Is there a bond in the 3dσ state of OH⁸⁺?

An electron in ℝ³ has H = −½Δ − 8/r_A − 1/r_B in atomic units, with A and B fixed R apart. In ξ = (r_A+r_B)/R and η = (r_B−r_A)/R, the level that becomes 3d in the united atom, 3dσ, has axial angular momentum m = 0, no node in ξ and 2 nodes in η. With its energy E(R), does W = E + 8/R have a well, or dip under its limit at infinite R?

Bounds are rounded outwards (lower ones down, upper ones up), with distances after "good to" rounded up. The percentage and the limit on t come from the printed numbers, and are rounded down.

1sσ, 2pσ and 3dσ never cross, so at large R they end at −32 (n = 1 on A), −8 (n = 2 on A) and −32/9 (n = 3 on A), 3dσ with parabolic numbers n₁ = 0, n₂ = 2. There W ≈ −32/9 + 7/R − 9/(8R²) − 9/(8R³) (uncertified), which repels at long range through the charges 1 and 7 of the fragments.

With E = −2p²/R², 2r_Ar_B(H−E) is the sum of X = −∂(ξ²−1)∂ + p²(ξ²−1) − 9Rξ on ξ > 1 and Y = −∂(1−η²)∂ + p²(1−η²) − 7Rη on |η| < 1. X's lowest eigenvalue α and Y's third β grow with p and cancel at the level, so 3dσ lies above a trial energy exactly when α + β > 0 there. On Laguerre and Legendre series, X and Y are diagonal plus a sum of squares. Dropping the squares beyond a cut gives exact floors under α and β, and zeroing the coefficients beyond it gives ceilings. At R = 2.6, cuts at N Laguerre and L Legendre terms give:
N | L | W ≥ | W ≤ | above −32/9?
2 | 4 | −8.49 | −0.43 | undecided
2 | 6 | −1.67 | −1.01 | yes
2 | 8 | −1.23 | −1.16 | yes
2 | 10 | −1.18 | −1.16 | yes

By the virial theorem the product RE falls as R grows, with slope −⟨−½Δ⟩. So a floor under E at R keeps W ≥ −32/9 inwards as far as (RE + 8)/(−32/9). From R = 25:
E(25) ≥ −3.6, so RW ≥ 25×(−3.6) + 8 = −82, good to 23.1.
E(23.1) ≥ −3.61, so RW ≥ 23.1×(−3.61) + 8 = −75.391, good to 21.3.
E(21.3) ≥ −3.61, so RW ≥ 21.3×(−3.61) + 8 = −68.893, good to 19.4.
E(19.4) ≥ −3.62, so RW ≥ 19.4×(−3.62) + 8 = −62.228, good to 17.6.
E(17.6) ≥ −3.62, so RW ≥ 17.6×(−3.62) + 8 = −55.712, good to 15.7.
E(15.7) ≥ −3.63, so RW ≥ 15.7×(−3.63) + 8 = −48.991, good to 13.8.
E(13.8) ≥ −3.64, so RW ≥ 13.8×(−3.64) + 8 = −42.232, good to 11.9.
E(11.9) ≥ −3.65, so RW ≥ 11.9×(−3.65) + 8 = −35.435, good to 10.
E(10) ≥ −3.67, so RW ≥ 10×(−3.67) + 8 = −28.7, good to 8.1.
E(8.1) ≥ −3.7, so RW ≥ 8.1×(−3.7) + 8 = −21.97, good to 6.2.
E(6.2) ≥ −3.76, so RW ≥ 6.2×(−3.76) + 8 = −15.312, good to 4.4.
E(4.4) ≥ −3.86, so RW ≥ 4.4×(−3.86) + 8 = −8.984, good to 2.6.
E(2.6) ≥ −4.25, so RW ≥ 2.6×(−4.25) + 8 = −3.05, good to 0.9.
E(0.9) ≥ −4.95, so RW ≥ 0.9×(−4.95) + 8 = 3.545, which isn't negative.
These 14 steps (90 ms) prove W ≥ −32/9 for all R ≤ 25. They exclude neither a well above −32/9 nor one beyond 25. The 7/R alone would allow steps of 7/(32/9) ≈ 1.97; the first is 1.9, and the shortest but the last 1.7.

At R = 2.6, E ≤ −4.244 lies at least 0.688 under −32/9, which is at least 22.3% of the repulsion 8/2.6. Multiplying both charges by t and dividing R by t multiplies E by t² and the repulsion by t³, so 3dσ would dip under its limit for t < 0.223.